Ground-state conditions on ⟨X⟩ for the transverse-field Ising ferromagnet on the honeycomb lattice, h = 2

Spins 1/2 with Pauli matrices X, Y, Z sit on the infinite honeycomb lattice. Its 2D cell has two sites (A1, A2), and A2(−1,0) is A2 shifted by (−1,0) cells. Each cell's three bonds are equivalent, with J = −1: A1–A2, A1–A2(−1,0), A1–A2(0,−1).
H = Σ J ZᵢZⱼ − h Σ Xᵢ counts each bond once, with h = 2. Bound x, the mean of ⟨X⟩ over the sites, from both sides, for every periodic state that has the least energy per site, e.

Bounds and ranges are rounded outwards (lower ends down, upper ends up). Widths and percentages come from the printed numbers.

Let z be the mean of ⟨ZZ⟩ over the bonds and x that of ⟨X⟩ over the sites. Then e = −1.5 z − 2x. A ground state is stationary, ⟨[H, O]⟩ = 0 for any local O. It is also stable, ⟨P†[H, P]⟩ ≥ 0, as no local operator P can lower its energy (Bratteli–Kishimoto–Robinson). Both conditions are linear in the state, so they survive averaging over symmetries.

Call A1 site 0 and its neighbours A2, A2(−1,0), A2(0,−1) sites 1 to 3. Then
  [H, Z₀]/2i = 2Y₀
  [H, Y₀]/2i = −2Z₀ + X₀Z₁ + X₀Z₂ + X₀Z₃
For P = aZ₀ + ibY₀, stability reads a²(2x) + 2ab(2) + b²(2x + 3z) ≥ 0 for all real a and b. So x > 0 and, since |⟨ZZ⟩| ≤ 1, the determinant gives 2x² + 3x ≥ 2. That alone proves x ≥ 0.500.
Stationarity of Y₀Z₁, with equivalent strings merged, is
  x + 2⟨Y₀Y₁⟩ − 2z + 2⟨X₀Z₁Z₂⟩ = 0.

Any state bounds e from above. These repeat a unit along the given cell vectors, perhaps with commuting or disjoint gates on top, so that interval arithmetic can evaluate them on the infinite lattice.
optimized unit | repeated by | e ≤
two unentangled spins | (1,0) (0,1) | −2.1666
two spins with 3 commuting gates exp(−iθSᶻSᶻ), one a bond, in local axes | (1,0) (0,1) | −2.2052
one 16-site cluster | (3,−2) (1,2) | −2.1987
one 16-site cluster joined by four 4-site gates | (3,−2) (1,2) | −2.2116

The matrix ⟨P†Q⟩ over any list of operators is positive semidefinite in every state. A ground state averaged over symmetries keeps its energy, so entries can be equated under translations and 12 point operations, and many vanish or coincide by spin symmetries and time reversal. Optimizing over the remaining entries, or moments, is a semidefinite program, whose dual certificate is verified in interval arithmetic. The list is centred on A1, with 1 included, and reach is the sum of an operator's sites' distances from the centre, in bonds. This positivity uses X, Y, Z to reach 5 (138); H's own bond strings to reach 9 (57); other Pauli strings on bonds to reach 5 (168); products of spins two steps apart to reach 2 (81). Stability uses X, Y, Z to reach 4 (93); bond strings to reach 3 (81). The equations come from those short products O of two listed operators whose commutator needs no new moment. Each row minimizes and maximizes x, and also e where no trial energy is assumed.
row | constraints | moments | equations | x | width, of the possible 2 | e | seconds for x
1 | positivity, and e at most the unentangled state's | 1071 | 0 | 0.548 to 0.962 | 21% | ≥ −2.2228 | 3
2 | positivity, and e at most the best trial state's | 1071 | 0 | 0.675 to 0.879 | 10% | ≥ −2.2228 | 3
3 | positivity and stationarity, with no trial state | 1071 | 40 | −0.897 to 0.897 | 90% | −2.2218 to 2.2218 | 3
4 | row 3, and stability for P on one site | 1071 | 40 | 0.654 to 0.897 | 12% | −2.2218 to −2.0215 | 3
5 | row 3, and stability for sums of one-site operators | 1078 | 45 | 0.691 to 0.894 | 10% | −2.2218 to −2.1224 | 4
6 | row 5, with bond strings in those sums | 1427 | 169 | 0.749 to 0.889 | 7.0% | −2.2218 to −2.1902 | 7
7 | row 6 without stationarity | 1427 | 0 | 0.740 to 0.898 | 7.9% | −2.2227 to −2.1855 | 6
8 | row 6, and e at most the best trial state's | 1427 | 169 | 0.750 to 0.848 | 4.9% | ≥ −2.2218 | 12
9 | row 8 with longer lists | 3144 | 302 | 0.759 to 0.840 | 4.1% | ≥ −2.2188 | 45

Row 9 takes X, Y, Z to reach 6 (192); H's own bond strings to reach 11 (81); three-spin products on connected triples to reach 3 (243) for positivity and X, Y, Z to reach 6 (192) for stability. The trial energy alone (row 2) leaves a window of 0.204, stability and stationarity alone (row 6) leave 0.14, and together (row 8) they leave 0.098. With no wavefunction at all, the conditions prove e ≤ −2.1902, which beats the unentangled state but not the best one.

The rows' certificates aren't printed. Row 9 gives the best lower bound on e, and a trial state the best upper one. So −2.2188 ≤ e ≤ −2.2116, which is 0.0450 to 0.0522 below the unentangled state's −2.1666. Quantum Monte Carlo on 968 sites at temperature 1/10 gives an uncertified −2.2144 ± 0.0005.
The result is 0.759 ≤ x ≤ 0.840, from row 9. The unentangled state has 0.667, which is ruled out, and the best trial state has 0.767. Row 8 also bounds other symmetry-averaged means:
mean | proved range
z | 0.343 to 0.478
ZZ on A1–A1(1,0) (2 steps apart) | 0.211 to 0.405
ZZ on A1–A2(1,−1) (3 steps apart) | 0.178 to 0.394
ZZ on A1–A2(1,0) (3 steps apart) | 0.148 to 0.390
ZZ on A1–A1(1,1) (4 steps apart) | 0.130 to 0.388
ZZ on A1–A1(2,0) (4 steps apart) | 0.112 to 0.389

At other fields, row 6 needs no trial state to give:
h | x | e | width of e's range, relative to its lower end
0.5 | 0.167 to 0.570 | −1.5419 to −0.8129 | 47%
1 | 0.343 to 0.713 | −1.6697 to −1.2877 | 23%
1.5 | 0.535 to 0.815 | −1.8914 to −1.7383 | 8.1%
2.5 | 0.917 to 0.932 | −2.6578 to −2.6540 | 0.14%
3 | 0.953 to 0.955 | −3.1287 to −3.1280 | 0.022%
4 | 0.975 to 0.976 | −4.0951 to −4.0949 | 0.0049%